Band minimum with Rashba spin–orbit coupling, in a hexagonal lattice with plane group p3

A spin-½ particle in the infinite plane has H = p² + 0.5 p₁σy − 0.5 p₂σx + V, where p₁ and p₂ are the components of −i∇ along ∇x and across it (on the side of ∇y), and

V = −0.2 C₁ + 0.2 C₂ + 0.1 C₃
C₁ = sin x − sin y − sin(x − y)
C₂ = sin(2x − y) − sin(x − 2y) − sin(x + y)
C₃ = sin 2x − sin 2y − sin(2x − 2y)

The coordinates are the phases bᵢ·r of the cell's reciprocal basis, so ∇² = ∂x² + ∂x∂y + ∂y², with energies in units of ħ²b₁²/2m. Reciprocal vectors G = (h, j) have integer entries, and |G|² = h² + hj + j². Bound its least energy E₁ over all Bloch vectors.

Bounds are rounded outwards (lower ones down, upper ones up), and squared distances are rounded up. Percentages come from the printed numbers.

Term by term V ≥ −(0.2×3 + 0.2×3 + 0.1×3) = −1.5, and subdividing the cell proves V ≥ v = −0.78. First bound E₀, the least energy of p² + V, whose eigenfunction is positive and so fully symmetric.

function | t = p² | mean square
f₁ = 1 | 0 | 1
f₂ = cos x + cos y + cos(x − y) | 1 | 3/2
f₃ = sin x − sin y − sin(x − y) | 1 | 3/2
f₄ = cos(2x − y) + cos(x − 2y) + cos(x + y) | 3 | 3/2
f₅ = sin(2x − y) − sin(x − 2y) − sin(x + y) | 3 | 3/2
f₆ = cos 2x + cos 2y + cos(2x − 2y) | 4 | 3/2
f₇ = sin 2x − sin 2y − sin(2x − 2y) | 4 | 3/2
f₈ = cos(3x − y) + cos(2x − 3y) + cos(x + 2y) | 7 | 3/2
f₉ = cos(3x − 2y) + cos(2x + y) + cos(x − 3y) | 7 | 3/2
f₁₀ = cos 3x + cos 3y + cos(3x − 3y) | 9 | 3/2

C₁f₁ = f₃
C₂f₁ = f₅
C₃f₁ = f₇
Vf₁ = −0.2 f₃ + 0.2 f₅ + 0.1 f₇
C₁f₃ = (3/2) f₁ − f₂ + f₄ − (1/2) f₆
C₂f₃ = −(1/2) f₈ + (1/2) f₉
C₃f₃ = (1/2) f₂ − f₄ + (1/2) f₈ + (1/2) f₉ − (1/2) f₁₀
Vf₃ = −0.3 f₁ + 0.25 f₂ − 0.3 f₄ + 0.1 f₆ − 0.05 f₈ + 0.15 f₉ − 0.05 f₁₀

Orthogonal to f₁ and f₃, p² + V ≥ t + v ≥ 1 − 0.78 = 0.22. So E = −0.101 is a lower bound if the Schur complement of p² + V − E on f₁ and f₃ is nonnegative. Each other function lowers that by at most the product of its couplings over t + v − E, which leaves [[a, b], [b, c]], with
a = 0.101 − 0.06/2.321 − 0.015/3.321 ≥ 0.0706
c = 1.6515 − 0.09375/0.321 − 0.135/2.321 − 0.015/3.321 − 0.0375/6.321 − 0.00375/8.321 ≥ 1.2903
b = −0.3
As a > 0 and ac ≥ b², E₀ ≥ −0.101. From above, f₁ + u f₃ has energy (−0.6 u + 1.5 u²)/(1 + 1.5 u²), and u = 0.19 gives E₀ ≤ −0.056. More functions give −0.08384 ≤ E₀ ≤ −0.08383.

Without V the least energy is min [p² − 0.5 |p|] = −0.0625, so E₁ ≥ −0.8425. Multiplying the minimizing spinor plane wave by that eigenfunction gives E₁ ≤ E₀ − 0.0625 ≤ −0.1463. Completing squares, H = (p₁ + 0.25σy)² + (p₂ − 0.25σx)² − 0.125 + V. A gauge field, even a matrix one, can't bring the kinetic energy below that of the spinor's modulus, so this diamagnetic inequality gives E₁ ≥ E₀ − 0.125 ≥ −0.2089. Or give a share s of p² to the spin terms and the rest to V, and add the two parts' least energies. These rows include the best of s = 0.1, 0.2, …, 0.9:

s | spin part ≥ | lattice part ≥ | E₁ ≥
0.3 | −0.2084 | −0.1192 | −0.3276
0.5 | −0.1250 | −0.1639 | −0.2889
0.7 | −0.0893 | −0.2492 | −0.3385

V's symmetries, with the spin turned to match, and time reversal leave 1/6 of the zone, a triangle with corners Γ = (0, 0), K′ = (2/3, −1/3) and K = (1/3, 1/3). Keep 146 spinor waves, and use H ≥ p² − 0.5 |p| − 0.78 on the rest, with |p| ≥ |G| − max |k|, in a Schur complement at energy 0.4, to get a lower matrix. Cut the domain into cells, and let μ be the lower matrix's least eigenvalue at k, which is at most the lowest band there. For any point c, μ − |k − c|² is concave in k, so its least value at the corners bounds the whole cell. With rounded entries, eight triangles give E₁ ≥ −0.1767:

corners | μ there | c | squared distance to c | least difference
Γ, (1/6, −1/12), (1/6, 1/6) | −0.1058, −0.1466, −0.1558 | (0.17, 0.06) | 0.0427, 0.0211, 0.0111 | −0.1677
(1/6, −1/12), (1/3, −1/6), (1/6, 1/6) | −0.1466, −0.1558, −0.1558 | (0.25, 0) | 0.0209, 0.0209, 0.0209 | −0.1767
(1/6, 1/6), (1/4, 0), (1/3, 1/12) | −0.1558, −0.1562, −0.1436 | (0.21, 0.08) | 0.0057, 0.0048, 0.0157 | −0.1615
(1/6, 1/6), (1/3, 1/12), K | −0.1558, −0.1436, −0.1117 | (0.21, 0.21) | 0.0057, 0.0157, 0.0457 | −0.1615
(1/4, 0), (1/3, −1/6), (1/3, 1/12) | −0.1562, −0.1558, −0.1436 | (0.33, −0.07) | 0.0057, 0.0091, 0.0241 | −0.1677
(1/3, −1/6), (1/2, 0), (1/3, 1/12) | −0.1558, −0.1086, −0.1436 | (0.33, −0.07) | 0.0091, 0.0457, 0.0241 | −0.1677
(1/3, −1/6), K′, (1/2, 0) | −0.1558, −0.1117, −0.1086 | (0.41, −0.17) | 0.0057, 0.0507, 0.0523 | −0.1624
(1/3, 1/12), (1/2, 0), K | −0.1436, −0.1086, −0.1117 | (0.33, 0.14) | 0.0031, 0.0247, 0.0381 | −0.1498

Ritz's value at about (0.148, 0.148), found by the bisection below, gives E₁ ≤ −0.156500. The slack is the distance to the best upper bound, as a share of E₀ − E₁ ≈ 0.0727. Now bisect the worst cell repeatedly, each half keeping its parent's bound if that is better. Here the corner values and distances aren't rounded.

method | E₁ ≥ | slack | time
diamagnetic | −0.2089 | 72% | –
sharing, s = 0.5 | −0.2889 | 182% | –
one triangle | −0.2209 | 89% | 18 ms
eight triangles | −0.1766 | 28% | 0.3 s
30 triangles | −0.1584 | 2.6% | 1.1 s
120 triangles | −0.156546 | 0.063% | 4.3 s
500 triangles | −0.156501 | 0.0014% | 17 s

So −0.156501 ≤ E₁ ≤ −0.156500. At Γ the band is at least −0.1058, so the minimum isn't there. The spin terms gain between 1.16 and 1.17 times what they do without V. At other couplings:

spin–orbit terms times | E₀ − E₁ | without V | a near-best k
0.5 | [0.0178, 0.0179] | 0.0156 | (0.13, 0)
1 | [0.0726, 0.0727] | 0.0625 | (0.15, 0.15)
1.5 | [0.1720, 0.1722] | 0.1406 | (0.52, −0.26)